The spinless Salpeter equation for a particle of mass 1 in the sech well

In the continuum in three dimensions (ħ = c = 1), H = √(p² + 1) + V(r), with V = −1.2 sech(0.4r). Bound the lowest level E for ℓ = 0, 1 and 2. Gaps are relative to the binding energy below 1.

Bounds are rounded outwards (lower ones down, upper ones up). Gaps and other percentages come from the printed numbers.

Two local substitutes for the root give lower bounds. One is Herbst's inequality, which in the sector ℓ is |p| ≥ C/r with C = 2Γ(ℓ/2 + 1)²/Γ(ℓ/2 + ½)². It's applied after √(p² + 1) ≥ s|p| + √(1 − s²) for any s in [0, 1]. The other uses that the square root is operator monotone: for any φ(r), 1 + p² ≥ M = 1 + φ′ + (2ℓ + 2)φ/r − φ², so H ≥ V + √M if M ≥ 0. From above, the root lies below each tangent (1 + p² + μ²)/(2μ), which gives a Schrödinger operator, and Ritz's method can take it exactly in momentum space. All bounds are proved in interval arithmetic. Brackets show the gap to the best bound on the other side.

For ℓ = 0, where the binding energy is about 0.692 (uncertified):
- With C = 2/π and s = 0.47, V + 0.47C/r ≥ −0.8249, with its minimum at r ≈ 1.2, and the mass adds about 0.8827, so E ≥ 0.057 (36%).
- φ = 0.53r e^(−0.2r) gives M = 1 + 1.59e^(−0.2r) − 0.106r e^(−0.2r) − 0.2809r²e^(−0.4r) and E ≥ 0.293 (2.2%), tightest at r ≈ 1.9.
- φ = 0.5559r e^(−0.2r) − 0.106r/(1 + r²) gives M = 1 + 1.6677e^(−0.2r) − 0.11118r e^(−0.2r) − 0.30902481r²e^(−0.4r) − 0.318/(1 + r²) + 0.1178508r²e^(−0.2r)/(1 + r²) + 0.200764r²/(1 + r²)² and E ≥ 0.3047 (0.50%), tightest at r ≈ 1.8 and 4.0.
- The best φ solves a Klein–Gordon problem: a validated node count shows 1 + p² ≥ max(0.3057 − V, 0)², so E ≥ 0.3057 (0.36%).
- The nonrelativistic tangent μ = 1 adds 1 to the level of p²/2 + V, at most −0.65637, so E ≤ 0.3437 (5.5%).
- The tangent μ = 1.23 adds about 1.02150 to the level of p²/2.46 + V, at most −0.70057, so E ≤ 0.3210 (2.2%).
- The radial function e^(−0.77r) has ⟨V⟩ ≈ −0.90430 and ⟨p²⟩ = 0.5929, so Jensen's inequality would put its kinetic term below 1.26211. Its momentum density, ∝ p²/(p² + 0.5929)⁴, gives about 1.23188, so E ≤ 0.3276 (3.2%).
- Polynomials of 4, 6 and 8 terms times e^(−1.5r) give E ≤ 0.308217, 0.308195 and 0.308193 (1.5 s).
So 0.3057 ≤ E ≤ 0.308193, a gap of 0.36%. The last Ritz step gained under 0.1% of that.

For ℓ = 1, where the binding energy is about 0.427 (uncertified):
- With C = π/2 and s = 0.62, V + 0.62C/r ≥ −0.4104, with its minimum at r ≈ 2.0, and the mass adds about 0.7846, so E ≥ 0.374 (47%).
- φ = 0.547r e^(−0.2r) gives M = 1 + 2.735e^(−0.2r) − 0.1094r e^(−0.2r) − 0.299209r²e^(−0.4r) and E ≥ 0.5657 (1.8%), tightest at r ≈ 2.7.
- φ = 0.559r e^(−0.2r) − 0.1r/(1 + r²) gives M = 1 + 2.795e^(−0.2r) − 0.1118r e^(−0.2r) − 0.312481r²e^(−0.4r) − 0.5/(1 + r²) + 0.1118r²e^(−0.2r)/(1 + r²) + 0.19r²/(1 + r²)² and E ≥ 0.5697 (0.87%), tightest at r ≈ 1.8.
- The best φ gives E ≥ 0.5713 (0.49%).
- The nonrelativistic tangent μ = 1 adds 1 to the level of p²/2 + V, at most −0.37077, so E ≤ 0.6293 (14%).
- The tangent μ = 1.32 adds about 1.03879 to the level of p²/2.64 + V, at most −0.45046, so E ≤ 0.5884 (4.0%).
- The radial function r e^(−0.9r) has ⟨V⟩ ≈ −0.73519 and ⟨p²⟩ = 0.81, so Jensen's inequality would put its kinetic term below 1.34537. Its momentum density, ∝ p⁴/(p² + 0.81)⁶, gives about 1.31848, so E ≤ 0.5833 (2.8%).
- Polynomials of 4, 6 and 8 terms times r e^(−1.5r) give E ≤ 0.573502, 0.573396 and 0.573395 (1.5 s).
So 0.5713 ≤ E ≤ 0.573395, a gap of 0.49%. The last Ritz step gained under 0.1% of that.

For ℓ = 2, where the binding energy is about 0.211 (uncertified):
- With C = 8/π and s = 0.69, V + 0.69C/r ≥ −0.0803, with its minimum at r ≈ 2.8, and the mass adds about 0.7238, so E ≥ 0.643 (69%).
- φ = 0.53r e^(−0.2r) gives M = 1 + 3.71e^(−0.2r) − 0.106r e^(−0.2r) − 0.2809r²e^(−0.4r) and E ≥ 0.7852 (2.0%), tightest at r ≈ 2.5 and 5.1.
- φ = 0.5294r e^(−0.2r) − 0.1r e^(−2r) gives M = 1 + 3.7058e^(−0.2r) − 0.10588r e^(−0.2r) − 0.28026436r²e^(−0.4r) − 0.7e^(−2r) + 0.2r e^(−2r) + 0.10588r²e^(−2.2r) − 0.01r²e^(−4r) and E ≥ 0.7856 (1.8%), tightest at r ≈ 2.5 and 5.1.
- The best φ gives E ≥ 0.7879 (0.69%).
- The nonrelativistic tangent μ = 1 adds 1 to the level of p²/2 + V, at most −0.14893, so E ≤ 0.8511 (30%).
- The tangent μ = 1.36 adds about 1.04765 to the level of p²/2.72 + V, at most −0.24339, so E ≤ 0.8043 (7.8%).
- The radial function r² e^(−0.95r) has ⟨V⟩ ≈ −0.56452 and ⟨p²⟩ = 0.9025, so Jensen's inequality would put its kinetic term below 1.37932. Its momentum density, ∝ p⁶/(p² + 0.9025)⁸, gives about 1.35730, so E ≤ 0.7928 (2.3%).
- Polynomials of 4, 6 and 8 terms times r² e^(−1.5r) give E ≤ 0.789740, 0.789354 and 0.789348 (1.8 s).
So 0.7879 ≤ E ≤ 0.789348, a gap of 0.69%. The last Ritz step gained 0.41% of that.

The step from ℓ = 0 to ℓ = 1 is therefore between 0.2631 and 0.2677.